Lower bounds from smaller clusters, for an exciton on a neutral donor with hole mass 2 and electron masses 10 and 1

Four point charges move in continuous three-dimensional space, with H = Σ pᵢ²/2mᵢ + Σᵢ<ⱼ qᵢqⱼ/rᵢⱼ and ħ = 1. Particles 1 to 4 have charges +1, −1, +1, −1 and masses ∞, 10, 2, 1. E is the bottom of the spectrum. Labels such as 12 name groups of particles. Bound E by splitting H.

Bounds are rounded outwards (lower ones down, upper ones up). Gaps, and percentages of them, come from the printed numbers.

If H is split into pieces, E is at least the sum of their ground energies. An attraction −g/r with kinetic energy νk²/2, where the momentum k is conjugate to the separation, has the ground energy −g²/(2ν). An isolated pair has ν = 1/mᵢ + 1/mⱼ:
attracting pairs | g | ν | energy alone
12 | 1 | 0.1 | −5
14 | 1 | 1 | −0.5
23 | 1 | 0.6 | −5/6
34 | 1 | 1.5 | −1/3

Drop the repulsions (13, 24) and divide each particle's kinetic energy equally among its attractions. Rounded down, the pairs get ν₁₂ = 0.05; ν₁₄ = 0.5; ν₂₃ = 0.3; ν₃₄ = 0.75, so E ≥ −½[1/0.05 + 1/0.5 + 1/0.3 + 1/0.75] ≥ −13.334. Better, particle 2 gives all to 12; 3 gives all to 23; 4 gives 0.5 to 14 and 0.5 to 34. Then ν₁₂ = 0.1; ν₁₄ = ν₂₃ = ν₃₄ = 0.5, and E ≥ −½[1/0.1 + 3 × 1/0.5] = −8.000.

Any combination Σcₙpₙ with cⱼ − cᵢ = 1 (and c₁ = 0) is conjugate to the separation of i and j. A semidefinite program picks
k₁₂ = p₂ + 0.17p₃ + 0.04p₄, ν₁₂ = 0.0988
k₁₄ = 0.1p₃ + p₄, ν₁₄ = 0.632
k₂₃ = −0.04p₂ + 0.96p₃ + 0.2p₄, ν₂₃ = 0.455
k₃₄ = −0.31p₃ + 0.69p₄, ν₃₄ = 0.719
To three decimals, Σνk² is 0.1p₂² + 0.498p₃² + 0.993p₄² − 0.001p₂·p₃ + 0.001p₂·p₄ − 0.005p₃·p₄, and twice the kinetic energy is 0.1p₂² + 0.5p₃² + p₄². Unrounded, the latter minus the former is positive semidefinite. So E ≥ −½[1/0.0988 + 1/0.632 + 1/0.455 + 1/0.719] ≥ −7.647.

A triple can also keep part of a repulsion. Each takes a positive part of the kinetic form, which fixes its three ν (rounded here, with their shares of the isolated values; the rest of each is spent in triples that lack that pair). Its energy is at least inf (hφ)/φ for its Hamiltonian h and any φ > 0 (Barta). Here log φ is a polynomial of 255 terms in compactified distances, and Bernstein expansions verify the infimum. With optimized shares:
124: potential −0.51/r₁₂ − 0.92/r₁₄ + 0.9/r₂₄, with ν₁₂ = 0.05100 (51%), ν₁₄ = 0.18418 (18%), ν₂₄ = 0.16702 (15%). Its pair 12 alone would have −2.550, and the triple is above −2.5590.
123: potential −0.49/r₁₂ − 0.92/r₂₃ + 0.92/r₁₃, with ν₁₂ = 0.04900 (49%), ν₂₃ = 0.19853 (33%), ν₁₃ = 0.08136 (16%). Its pair 12 alone would have −2.450, and the triple is above −2.4542.
234: potential −0.08/r₂₃ − 0.48/r₃₄ + 0.1/r₂₄, with ν₂₃ = 0.1512 (25%), ν₃₄ = 0.7199 (48%), ν₂₄ = 0.2743 (25%). Its pair 34 alone would have −0.1600, and the triple is above −0.1605.
134: potential −0.08/r₁₄ − 0.52/r₃₄ + 0.08/r₁₃, with ν₁₄ = 0.4602 (46%), ν₃₄ = 0.7801 (52%), ν₁₃ = 0.0832 (17%). Its pair 34 alone would have −0.1733, and the triple is above −0.1736.
So E ≥ −2.5590 − 2.4542 − 0.1605 − 0.1736 ≥ −5.348.

Alternatively, keep all six forces. At each distance R of its nuclei, a hydrogen molecule's electrons lie above the clamped curve W(R), which includes 1/R and is bounded below separately. Let −ε(s) be the resulting lower bound on the nuclear motion sk²/2 + W, so that ε(0) = 1.1746. Let 2 and 4 play the molecule's electrons, with an inverse mass of at least a = 0.1, and keep only the relative motion of 1 and 3, whose inverse masses, rounded down, add up to ν = 0.5. Scaling gives s = ν/a ≥ 5, and E ≥ −ε/a = −1.0118/0.1 ≥ −10.118. The value ε = 1.0118 isn't set by the well, but is all that is proved about W beyond R = 170.

From above, the separately calculated fragments 12 + 34 give E ≤ −5.333, which 200 correlated Gaussians don't improve. Relative to that energy:
pieces | E ≥ | gap | seconds
pairs, equal shares | −13.334 | 150% | –
pairs, tuned shares | −8.000 | 50% | –
pairs, mixed momenta | −7.647 | 43% | 0.04
triples | −5.348 | 0.28% | 56
one hydrogen molecule | −10.118 | 90% | –
Thus −5.348 ≤ E ≤ −5.333, from the row for triples. Triples close 99% of the gap that pairs leave.

The rest is uncertified. The triples' own trial energies add up to −5.333, so all of their gap could come from bounding them, and not from the splitting. With the repulsions dropped, the best triples would give about −7.52. The last column is the loss, relative to |E|, of the best splitting without that triple and its copies.
triple | loss without it
124 | 7.5%
123 | 14%
234 | under 0.5%
134 | under 0.5%